The monomer–dimer gas on a two-dimensional net with coordination 4 and 5

The infinite net has sites A, B and C in each cell (r₁,r₂). The bonds are A–A(0,1), A–B(−1,0), A–C, A–C(0,−1), B–B(0,1), B–C, B–C(0,−1) and their translates, where a bare letter means cell 0. Dimers cover bonds, no two sharing a site, with activity z = 1. Bound the pressure p = lim (ln Z)/N per site.

Bounds are rounded outwards (lower ones down, upper ones up). Gaps and percentages come from the printed numbers.

By Heilmann–Lieb the matching polynomial's roots are real, with squares x ≤ 4(5 − 1) = 16. So p is the mean of g(x) = ½ ln(1 + x), whose derivatives alternate in sign. By Godsil, ⟨xᵏ⟩ counts closed walks of length 2k on the tree of self-avoiding paths.

From A or B, the paths of 1, 2, … steps number 5, 18, 62, 212, 706, and the closed walks of 2, 4, … steps 5, 5² + 3×4 + 2×3 = 43, 5³ + 2×5×18 + 3×4² + 2×3² + 62 = 433, then 4711 and 53665.
From C, the paths of 1, 2, … steps number 4, 16, 56, 192, 636, and the closed walks of 2, 4, … steps 4, 4² + 4×4 = 32, 4³ + 2×4×16 + 4×4² + 56 = 312, then 3336 and 37604.
With two rings of 3 bonds per cell, the mean first departs from that on the tree of all non-reversing paths at k = 3: 1190/3 − 6×2/3 = 1178/3.

For k = 0, 1, …, the moments mₖ = ⟨xᵏ⟩ begin 1, 14/3, 118/3, 1178/3, 12758/3, 144934/3, 1698838/3, 20356714/3. The means of (16 − x)xᵏ begin 34/3, 106/3, 710/3, 2030, 59194/3, 206702.

A Gauss, Radau or Lobatto rule replaces the spectrum by a few weighted nodes with the same moments up to order K, fixing none, one or both ends of x's range as nodes. The others are the roots of a polynomial that is orthogonal under the weight which vanishes at those ends. The rule integrates a Hermite interpolant of g, whose remainder has one sign, so rules with a node at 0 give lower bounds and the others upper bounds.
K = 1: Lobatto gives (17/24) g(0) + (7/24) g(16), so p ≥ 0.413.
   Gauss gives g(14/3), so p ≤ 0.868.
K = 2: Radau gives (79/177) g(0) + (98/177) g(59/7), so p ≥ 0.621.
   Radau gives (578/657) g(53/17) + (79/657) g(16) ≈ 0.623 + 0.170, so p ≤ 0.793.
K = 3: Lobatto gives 0.3786 g(0) + 0.5671 g(355/53) + (107/1972) g(16) ≈ 0 + 0.5787 + 0.0769, so p ≥ 0.655.
   Gauss, from the roots of 79x² − 941x + 1284, gives 0.6470 g(1.572) + 0.3530 g(10.34) ≈ 0.306 + 0.429, so p ≤ 0.735.
K = 4: Radau, from the roots of 321x² − 4951x + 14720, gives 0.2881 g(0) + 0.4675 g(4.022) + 0.2444 g(11.40) ≈ 0 + 0.3772 + 0.3077, so p ≥ 0.684.
   Radau, from the roots of 1613x² − 16475x + 17680, gives 0.5795 g(1.219) + 0.3951 g(8.995) + 0.02540 g(16) ≈ 0.231 + 0.455 + 0.036, so p ≤ 0.722.
K = 5: Lobatto, from the roots of 17680x² − 243833x + 617455, gives 0.2598 g(0) + 0.4408 g(3.342) + 0.28765 g(10.449) + 0.01173 g(16) ≈ 0 + 0.3236 + 0.3506 + 0.0166, so p ≥ 0.690.
   Gauss, from the roots of 12724x³ − 239265x² + 1095839x − 699116, gives 0.4645 g(0.7585) + 0.3541 g(6.027) + 0.1814 g(12.02) ≈ 0.1311 + 0.3452 + 0.2328, so p ≤ 0.710.
K = 6: Radau, from the roots of 174779x³ − 3889131x² + 24346115x − 37233981, gives 0.2138 g(0) + 0.37090 g(2.2662) + 0.27456 g(7.5742) + 0.14073 g(12.411) ≈ 0 + 0.21950 + 0.29498 + 0.18267, so p ≥ 0.6971.
   Radau, from the roots of 1924993x³ − 33170257x² + 134862573x − 72581107, gives 0.42789 g(0.63317) + 0.34783 g(5.2453) + 0.218898 g(11.3529) + 0.005385 g(16) ≈ 0.10494 + 0.31858 + 0.27514 + 0.00763, so p ≤ 0.7063.

Gaps are relative to the last row's midpoint, p ≈ 0.701, and some odd K are skipped.
K | p ≥ | p ≤ | gap/p
6 | 0.6971 | 0.7063 | 1.3%
7 | 0.6985 | 0.7033 | 0.68%
8 | 0.7001 | 0.7026 | 0.36%
10 | 0.70088 | 0.70158 | 0.10%
12 | 0.70110 | 0.70131 | 0.030%
13 | 0.70112 | 0.70124 | 0.017%
These rules and 13 exact moments took 1 s. The Mayer series begins 7/3 − 59/6 + 589/9 − 6379/12 ≈ −473.6, with growing terms. At K = 8, knowing only x ≤ 32 gives p ≤ 0.7030, and having no ceiling p ≤ 0.7033, which multiply the gap by 1.2 and 1.3.

The covered share of the sites is ρ = ⟨zx/(1 + zx)⟩. Its derivatives in x alternate too, and the rules without the top node are Padé approximants. These are the first few.
ρ ≤ 14z/(3 + 14z) ≤ 0.8236
ρ ≥ 98z/(21 + 177z) ≥ 0.4949
ρ ≤ (1106z + 3852z²)/(237 + 2823z + 3852z²) ≤ 0.7174
ρ ≥ (4494z + 31436z²)/(963 + 14853z + 44160z²) ≥ 0.5990
ρ ≤ (178136z + 1848278z² + 2097348z³)/(38172 + 717795z + 3287517z² + 2097348z³) ≤ 0.6716
K = 13 gives 0.64531 ≤ ρ ≤ 0.64612. The Bethe approximation, which ignores rings, gives p ≈ 0.7041, and that lies 0.41% of p above the upper bound.